Density-matrix bounds for As₂⁻ as its bond stretches, (11e, 8o)

The bond length is set to r = 1.9, 2.18, 2.6, 3.2, 3.7, 4.4 and 5.5 Å. At each point H is the Coulomb Hamiltonian of 11 electrons in the 8 natural orbitals of a ²B₃g CASSCF/cc-pVDZ solution, with 28 inner orbitals (7 ag, 1 b₁g, 3 b₂g, 3 b₃g, 1 au, 7 b₁u, 3 b₂u, 3 b₃u) kept full. This finite model is defined by its integrals in double precision, and its lower bounds say nothing about the continuum.

Orbitals at 2.18 Å (D2h labels; main atomic weights):
1 (ag): mainly s (σ); As 4s 98%
2 (b₁u): mainly s (σ); As 4s 79%, As 4p 20%
3 (ag): σ; As 4p 97%
4 (b₂u): π; As 4p 100%
5 (b₃u): π; As 4p 99%
6 (b₃g): π*; As 4p 99%
7 (b₂g): π*; As 4p 100%
8 (b₁u): σ*; As 4p 77%, As 4s 19%

E(r) is H's lowest doublet eigenvalue, in millihartree (mEh) from −4468.346 hartree. The correlation energy will mean its depth below Φ, the high-spin determinant of these orbitals with most weight in that state. How do the lower bounds hold up along this path, and what do they prove about its shape?

Energy bounds are rounded outwards (lower ones down, upper ones up). The gaps and percentages that follow come from the printed numbers.

⟨H⟩ is linear in the one- and two-electron density matrices (the moments), so its minimum under conditions that every state obeys is a lower bound, here certified in interval arithmetic. The minimizing moments are called the optimum. With annihilators a, occupations n = a†a and their total N, ⟨B†B⟩ ≥ 0 for any linear combination B of monomials aa (D), a†a† (Q) or a†a (G). For aaa (T1) or a†aa (T2), the three-electron terms cancel in ⟨B†B + BB†⟩ ≥ 0. With S_z = S = 1/2, the sum rules are ⟨X(N↑ − 6)⟩ = ⟨X(N↓ − 5)⟩ = ⟨XS₊⟩ = 0 for X = 1 or a†a.

Full CI gives the trial state Ψ (²B₃g), which is numerically exact, so the gaps below are the lower bounds' own slack.
r | natural occupations | weight of Φ | correlation energy | E ≤
1.9 Å | 2.00 1.99 1.98 1.98 1.94 1.02 0.07 0.02 | 0.94 | 48.3 | −2.252
2.18 Å | 2.00 1.99 1.97 1.97 1.89 1.03 0.12 0.04 | 0.91 | 66.3 | −66.263
2.6 Å | 2.00 1.99 1.93 1.92 1.77 1.07 0.24 0.08 | 0.82 | 101 | −45.192
3.2 Å | 2.00 1.99 1.85 1.80 1.45 1.14 0.55 0.21 | 0.59 | 158 | 10.52
3.7 Å | 2.00 2.00 1.78 1.64 1.22 1.22 0.78 0.37 | 0.40 | 206 | 38.2
4.4 Å | 2.00 2.00 1.72 1.39 1.28 1.07 0.93 0.61 | 0.24 | 260 | 56.0
5.5 Å | 2.00 2.00 1.68 1.32 1.11 1.01 0.99 0.89 | 0.15 | 315 | 63.1
At 3.2 Å, 3.7 Å, 4.4 Å and 5.5 Å, Φ is a poor reference. It may lie well above the Hartree–Fock determinant, which would make the relative gaps there look smaller.

Lower bounds, with each gap as a share of the correlation energy:
r | DQ | DQG | DQG+T1 | DQG+T1+T2
1.9 Å | −156.5 (319%) | −6.26 (8.3%) | −5.48 (6.7%) | −2.419 (0.35%)
2.18 Å | −306 (362%) | −72.06 (8.7%) | −71.16 (7.4%) | −66.661 (0.60%)
2.6 Å | −434 (385%) | −55.11 (9.8%) | −53.55 (8.3%) | −46.935 (1.7%)
3.2 Å | −560 (361%) | −10.9 (14%) | −8.22 (12%) | −2.00 (7.9%)
3.7 Å | −636 (327%) | 7.1 (15%) | 9.0 (14%) | 11.9 (13%)
4.4 Å | −717 (297%) | 13.2 (16%) | 13.9 (16%) | 14.5 (16%)
5.5 Å | −808 (277%) | 10.8 (17%) | 11.0 (17%) | 11.1 (17%)
mean seconds | 0.3 | 0.6 | 1.2 | 6.3

Next is the DQG optimum, uncertified. An eigenvalue is the least value of a condition's mean square over B with coefficients of norm 1 (– if above −10⁻⁵). At 2.6 Å, 3.2 Å, 3.7 Å, 4.4 Å and 5.5 Å another doublet is so close that the optimum may resemble a mixture of states.
r | DQG gap | largest difference from Ψ's occupations | T1 eigenvalue | T2 eigenvalue | gap closed by T1
1.9 Å | 4.008 | 0.014 | −0.0029 | −0.0053 | 19%
2.18 Å | 5.797 | 0.027 | −0.0047 | −0.0085 | 16%
2.6 Å | 9.918 | 0.16 | −0.013 | −0.032 | 16%
3.2 Å | 21.42 | 0.32 | −0.047 | −0.085 | 13%
3.7 Å | 31.1 | 0.34 | −0.070 | −0.13 | 6.1%
4.4 Å | 42.8 | 0.33 | −0.11 | −0.17 | 1.6%
5.5 Å | 52.3 | 0.29 | −0.076 | −0.12 | 0.4%

At 2.18 Å, Ψ has the leading weights |22222100⟩ 0.909, |22220120⟩ 0.033, |22211210⟩ 0.022 (digits are occupations of that point's natural orbitals, in order). The DQG optimum violates T2, for example on orbitals 3 [σ], 7 [π*] and 8 [σ*]. For B = a†₇↓a₈↑a₃↑ (braces are anticommutators), {B†, B} = n₃↑(1−n₇↓)n₈↑ + (1−n₃↑)n₇↓(1−n₈↑) = n₇↓ − n₃↑n₇↓ + n₃↑n₈↑ − n₇↓n₈↑ has the mean 0.003 in Ψ, but −0.002 in that optimum. Alone, this inequality gives E ≥ −72.04, closing 0.3% of the gap.

That optimum also violates T1, for example on orbitals 2 [mainly s (σ)], 5 [π] and 7 [π*]. Take B₁ = a₅↓a₂↓a₂↑ and B₂ = a₇↓a₇↑a₅↓.
rounded mean of | Ψ | DQG
{B₁†, B₁} = n₂↑n₂↓n₅↓ + (1−n₂↑)(1−n₂↓)(1−n₅↓) = 1 − n₂↑ − n₂↓ − n₅↓ + n₂↑n₂↓ + n₂↑n₅↓ + n₂↓n₅↓ | 0.9442 | 0.9393
{B₂†, B₂} = n₅↓n₇↑n₇↓ + (1−n₅↓)(1−n₇↑)(1−n₇↓) | 0.0046 | 0.0014
{B₁†, B₂} = [n₅↓ + (1−n₅↓)]a†₂↑a†₂↓a₇↓a₇↑ = a†₂↑a†₂↓a₇↓a₇↑ | −0.0490 | −0.0533
In the last column the cross term's size exceeds the Cauchy–Schwarz limit √(0.9393×0.0014) = 0.0363. For B = B₁ + 13B₂, ⟨B†B + BB†⟩ = 0.9393 + 169×0.0014 − 26×0.0533 = −0.2099, against 0.4476 in Ψ. Alone, this 2×2 block gains next to nothing.

At 5.5 Å, where the DQG gap is largest in mEh, Ψ has the leading weights |22211111⟩ 0.168, |22212200⟩ 0.152, |22212020⟩ 0.146. The DQG optimum violates T1, for example on orbitals 5 [σ], 7 [π*] and 8 [σ*]. For B = a₈↓a₇↓a₅↑, {B†, B} = n₅↑n₇↓n₈↓ + (1−n₅↑)(1−n₇↓)(1−n₈↓) = 1 − n₅↑ − n₇↓ − n₈↓ + n₅↑n₇↓ + n₅↑n₈↓ + n₇↓n₈↓ has the mean 0.056 in Ψ, but −0.037 in that optimum. Alone, this inequality gains next to nothing.

That optimum also violates T2, for example on orbitals 5 [σ], 6 [π] and 8 [σ*]. For B = a†₆↓a₈↓a₅↑, {B†, B} = n₅↑(1−n₆↓)n₈↓ + (1−n₅↑)n₆↓(1−n₈↓) = n₆↓ − n₅↑n₆↓ + n₅↑n₈↓ − n₆↓n₈↓ has the mean 0.056 in Ψ, but −0.040 in that optimum. Alone, this inequality gains next to nothing.

One point's lower bound and another's upper bound enclose E(5.5 Å) − E(2.18 Å), which the trial energies put at 129.363.
conditions | at least | at most | width over that
DQG | 10.8 − (−66.263) = 77.063 | 63.1 − (−72.06) = 135.16 | 45%
DQG+T1 | 11.0 − (−66.263) = 77.263 | 63.1 − (−71.16) = 134.26 | 44%
DQG+T1+T2 | 11.1 − (−66.263) = 77.363 | 63.1 − (−66.661) = 129.761 | 41%
DQG proves that 2.18 Å is the lowest of these points in this orbital space, whereas DQ cannot rule out 1.9 Å, 2.6 Å, 3.2 Å, 3.7 Å, 4.4 Å or 5.5 Å.